17 free fermions in a floor plan of eleven rectangles

· · · · · A ·
· · · · · B C
· · D E F G H
I J K · · · ·

The lettered columns are 1, 2, 2, 1, 1, 3 and 2 wide, and the rows, from the top, 2, 2, 2 and 3 high. Spinless fermions fill the lowest 17 levels λₙ of the continuum −∇² in their union, which has hard walls. Bound each level and the total energy. Is Weyl's two-term formula a bound?

Bounds are rounded outwards (lower ones down, upper ones up). Gaps and percentages come from the printed numbers.

With area 49, the Li–Yau bound on the sum is 2π×17²/49 ≥ 37.05. Cutting the region into rectangles, and freeing each side that isn't entirely wall, lowers every level. A rectangle's levels are π² times the sum of (half-waves/length)² along x and y:

piece | size | hard on | levels/π²
A | 3×2 | left, right, top | (1/3)² + (1/4)² = 25/144; too high: (2/3)² + (1/4)² = 73/144
BCGH | 5×4 | right, bottom | (1/10)² + (1/8)² = 41/1600; (3/10)² + (1/8)² = 169/1600; (1/10)² + (3/8)² = 241/1600; (3/10)² + (3/8)² = 369/1600; (1/2)² + (1/8)² = 17/64; (1/2)² + (3/8)² = 25/64; (1/10)² + (5/8)² = 641/1600; (3/10)² + (5/8)² = 769/1600; too high: (7/10)² + (1/8)² = 809/1600
D | 2×2 | left, top | (1/4)² + (1/4)² = 1/8; too high: (1/4)² + (3/4)² = 5/8
EF | 2×2 | bottom, top | 0 + (1/2)² = 1/4; (1/2)² + (1/2)² = 1/2; too high: 0 + 1 = 1
IJ | 3×3 | left, bottom, top | (1/6)² + (1/3)² = 5/36; (1/2)² + (1/3)² = 13/36; (1/6)² + (2/3)² = 17/36; too high: (1/2)² + (2/3)² = 25/36
K | 2×3 | right, bottom | (1/4)² + (1/6)² = 13/144; (1/4)² + (1/2)² = 5/16; too high: (3/4)² + (1/6)² = 85/144

Hard partitions raise every level:

piece | size | levels/π²
A | 3×2 | (1/3)² + (1/2)² = 13/36; (2/3)² + (1/2)² = 25/36; too high: (1/3)² + 1 = 10/9
BCGH | 5×4 | (1/5)² + (1/4)² = 41/400; (2/5)² + (1/4)² = 89/400; (1/5)² + (1/2)² = 29/100; (2/5)² + (1/2)² = 41/100; (3/5)² + (1/4)² = 169/400; (1/5)² + (3/4)² = 241/400; (3/5)² + (1/2)² = 61/100; (4/5)² + (1/4)² = 281/400; too high: (2/5)² + (3/4)² = 289/400
DEF | 4×2 | (1/4)² + (1/2)² = 5/16; (1/2)² + (1/2)² = 1/2; too high: (3/4)² + (1/2)² = 13/16
IJK | 5×3 | (1/5)² + (1/3)² = 34/225; (2/5)² + (1/3)² = 61/225; (3/5)² + (1/3)² = 106/225; (1/5)² + (2/3)² = 109/225; (2/5)² + (2/3)² = 136/225; too high: (4/5)² + (1/3)² = 169/225

Crouzeix–Raviart levels μₙ on triangles of diameter at most h give 1/λₙ ≤ 1/μₙ + (0.1893h)² (Liu). This proves λ₁₉ ≥ 6.86, which lets the Lehmann–Goerisch method turn 18 piecewise polynomial Ritz functions into lower bounds. Level by level, there are four lower bounds and two upper ones:

n | ≥ cut | ≥ enclosing 12×9 box | ≥ Liu | ≥ Lehmann | ≤ Ritz | ≤ partitioned
1 | 0.252 | 0.190 | 0.844 | 0.8514 | 0.8515 | 1.012
2 | 0.891 | 0.396 | 1.378 | 1.3912 | 1.3913 | 1.492
3 | 1.042 | 0.555 | 1.749 | 1.7614 | 1.7615 | 2.196
4 | 1.233 | 0.738 | 2.016 | 2.0421 | 2.0422 | 2.676
5 | 1.370 | 0.761 | 2.241 | 2.2727 | 2.2729 | 2.863
6 | 1.486 | 1.104 | 2.706 | 2.7351 | 2.7352 | 3.085
7 | 1.713 | 1.165 | 2.960 | 2.9920 | 2.9921 | 3.565
8 | 2.276 | 1.218 | 3.240 | 3.2851 | 3.2853 | 4.047
9 | 2.467 | 1.370 | 3.843 | 3.8989 | 3.8990 | 4.170
10 | 2.621 | 1.584 | 3.958 | 4.0180 | 4.0182 | 4.650
11 | 3.084 | 1.713 | 4.465 | 4.5404 | 4.5406 | 4.782
12 | 3.564 | 1.835 | 4.572 | 4.6497 | 4.6499 | 4.935
13 | 3.855 | 2.018 | 4.861 | 4.9549 | 4.9551 | 5.947
14 | 3.954 | 2.193 | 5.191 | 5.2899 | 5.2902 | 5.966
15 | 4.660 | 2.200 | 5.347 | 5.4402 | 5.4407 | 6.021
16 | 4.743 | 2.223 | 5.737 | 5.8502 | 5.8510 | 6.854
17 | 4.934 | 2.566 | 6.337 | 6.4715 | 6.4755 | 6.934

Below, bracketing sums the cut and partitioned columns, and the finer Liu row and the last row sum theirs. The other rows are separate runs. Rows with a polynomial degree use Lehmann–Goerisch and Ritz, on meshes that are plain or graded towards the re-entrant corners. Liu's totals are compared with the last upper bound.

method | size | total ≥ | total ≤ | gap/upper | time
bracketing | 6 and 4 pieces | 44.1 | 71.2 | 38% | –
Liu, h = 1.0 | 310 edges | 50.18 | – | 20% | 40 ms
Liu, h = 0.25 | 5272 edges | 61.44 | – | 1.6% | 0.5 s
degree 2 | 87 functions | no bound, as Ritz value 18 is 7.802 | 68.70 | – | 6 ms
degree 3 | 214 functions | 57.1 | 63.0 | 9.4% | 20 ms
degree 3, graded | 622 functions | 59.7 | 62.8 | 4.9% | 50 ms
degree 5, graded | 2956 functions | 62.4447 | 62.4522 | 0.012% | 0.2 s

With perimeter 42, Weyl's (49λ − 42√λ)/(4π) = n − 1/2 gives 0.974, 1.40, 1.79, 2.16, 2.51, 2.86, 3.20, 3.53, 3.86, 4.19, 4.51, 4.83, 5.15, 5.47, 5.78, 6.09, 6.40. It is over 0.6% too high for n = 1, 2, 3, 4, 5, 6, 7, 8, 10, 12, 13, 14, 15 and 16 and over 0.6% too low for n = 9, 11 and 17, so it bounds the levels from neither side. Its total is 64.7.